Zero-point isotope shift between ¹¹³In¹⁹F and ¹¹⁵In¹⁹F

The ¹Σ⁺ state of ¹¹³In¹⁹F, not rotating, is modelled in cm⁻¹ on the whole line by

H = −2.653767 d²/dx² + V, V = 27970y² − 1300y³ + 2900y⁴ − 600y⁵, y = 1 − e⁻ˣ < 1.

Here x = 1.6(r − 1.988) for a bond length r in Å, and the reduced mass 16.26199 u gives the kinetic coefficient K = 2.653767. V was fitted to CCSD(T)/def2-TZVPP energies from 1.79 to 2.38 Å (rms error 3 cm⁻¹ about its unrounded minimum) and made to keep a single well outside that range; the rounded numbers define H.

For ¹¹⁵In¹⁹F (reduced mass 16.30286 u) V is the same and K = 2.647114. With E(K) the lowest eigenvalue, bound Δ = E(2.653767) − E(2.647114), and the rms spread of r in ¹¹³In¹⁹F. All claims are about this model, not about experiment.

Bounds, including derived ones and any figure marked "at least", are rounded outwards (lower ones down, upper ones up). Percentages of Δ come from the printed bounds, and ⟨V⟩ is the printed upper bound less the kinetic energy.

Sturm's theorem gives V ≥ 27835(y − 8×10⁻⁵)² − 0.04, a Morse curve, so at each K used below

E(K) ≥ 0.99992√(27835K) − K/4 − 0.04.

This is 271.060 for ¹¹³In¹⁹F and 270.721 for ¹¹⁵In¹⁹F. The state exp(−px − be⁻ˣ) has kinetic energy Kp/2. For ¹¹³In¹⁹F, p = 102.26 and b = 102.8 give 135.68711 and ⟨V⟩ ≈ 136.26527, so E ≤ 271.95238, with energy variance 1.605. For ¹¹⁵In¹⁹F, p = 102.46 and b = 103 give 135.61165 and ⟨V⟩ ≈ 136.00025, so E ≤ 271.61190, with energy variance 1.560. From V ≥ 27800y², the next levels are at least 808.8 and 807.8. Temple's inequality subtracts 1.605/536.85 and 1.560/536.19, leaving the lower bounds 271.94938 and 271.60898.

Subtracting gives −0.6 ≤ Δ ≤ 1.3 with the Morse bound, which does not even fix the sign. But H is linear in K, so E(K) is concave, and the slope Δ/0.006653 lies between those of chords reaching a distance h further out on either side, to fictitious masses. Errors in E are then multiplied by 0.006653/h, while curvature costs more as h grows. With h = 0.4, the Morse formula gives E(3.053767) ≥ 290.723 and E(2.247114) ≥ 249.475, so

(290.723 − 271.95238)/0.4 ≤ Δ/0.006653 ≤ (271.6119 − 249.475)/0.4, or 0.312 ≤ Δ ≤ 0.369.

The table repeats this with three grades of bound on E, each also calculated at the fictitious masses. The last multiplies the trial state by a sextic in y (4 ms per mass), which gives [271.9514567, 271.9514568] and [271.6109698, 271.6109699] for the two real ones.

Δ from | Morse | Temple | Temple, 7 functions
subtraction | [−0.6, 1.3] | [0.3374, 0.3434] | [0.3404868, 0.3404870]
h = 1 | [0.305, 0.386] | [0.313, 0.382] | [0.313, 0.382]
h = 0.4 | [0.312, 0.369] | [0.328, 0.355] | [0.328, 0.355]
h = 0.1 | [0.27, 0.41] | [0.3369, 0.3442] | [0.3371, 0.3440]
h = 0.03 | [0.14, 0.54] | [0.3386, 0.3424] | [0.3393, 0.3417]
h = 0.005 | [−0.9, 1.6] | [0.3361, 0.3450] | [0.34011, 0.34087]

With the Morse bound, chords at h = 0.4 narrow the width from 558% of Δ to 17%. With Temple's, chords at h = 0.03 narrow the width from 1.8% of Δ to 1.1%. With 7 functions, subtraction (5.9×10⁻⁵% of Δ) beats the best chords (0.22%, at h = 0.005). The table's best ends give 0.3404868 ≤ Δ ≤ 0.3404870 cm⁻¹. The harmonic rule √27970·(√2.653767 − √2.647114) = 0.341723 is too high by at least 0.0012; less the Morse term 0.006653/4 it is 0.340060, too low by at least 0.00042.

The slope dE/dK is ⟨−d²/dx²⟩. Chords to K = 2.653767 ± 0.003, with 11 functions, put it between 51.131 and 51.161, so Heisenberg's inequality gives Var x ≥ 1/(4·51.161). In the other direction, the sum rule Σₙ(Eₙ − E₀)|x₀ₙ|² = 2.653767 gives Var x ≤ 2.653767/(E₁ − E₀). From V ≥ 27900(y − 0.0004)² − 1, E₂ ≥ 1342, and Lehmann's method with 10 functions proves E₁ − E₀ ≥ 540.006. Dividing by the scale 1.6 Å⁻¹, the rms spread of r in ¹¹³In¹⁹F lies in [4.368, 4.382] pm. A grid solution has 4.376 pm, with 0.54% of the sum rule beyond n = 1 (both uncertified). The harmonic value 4.36172 pm is too low by at least 0.0062 pm.

Gaps and ratios use the printed bounds unless stated. Intermediate decimals and uncertified values are each rounded from full precision.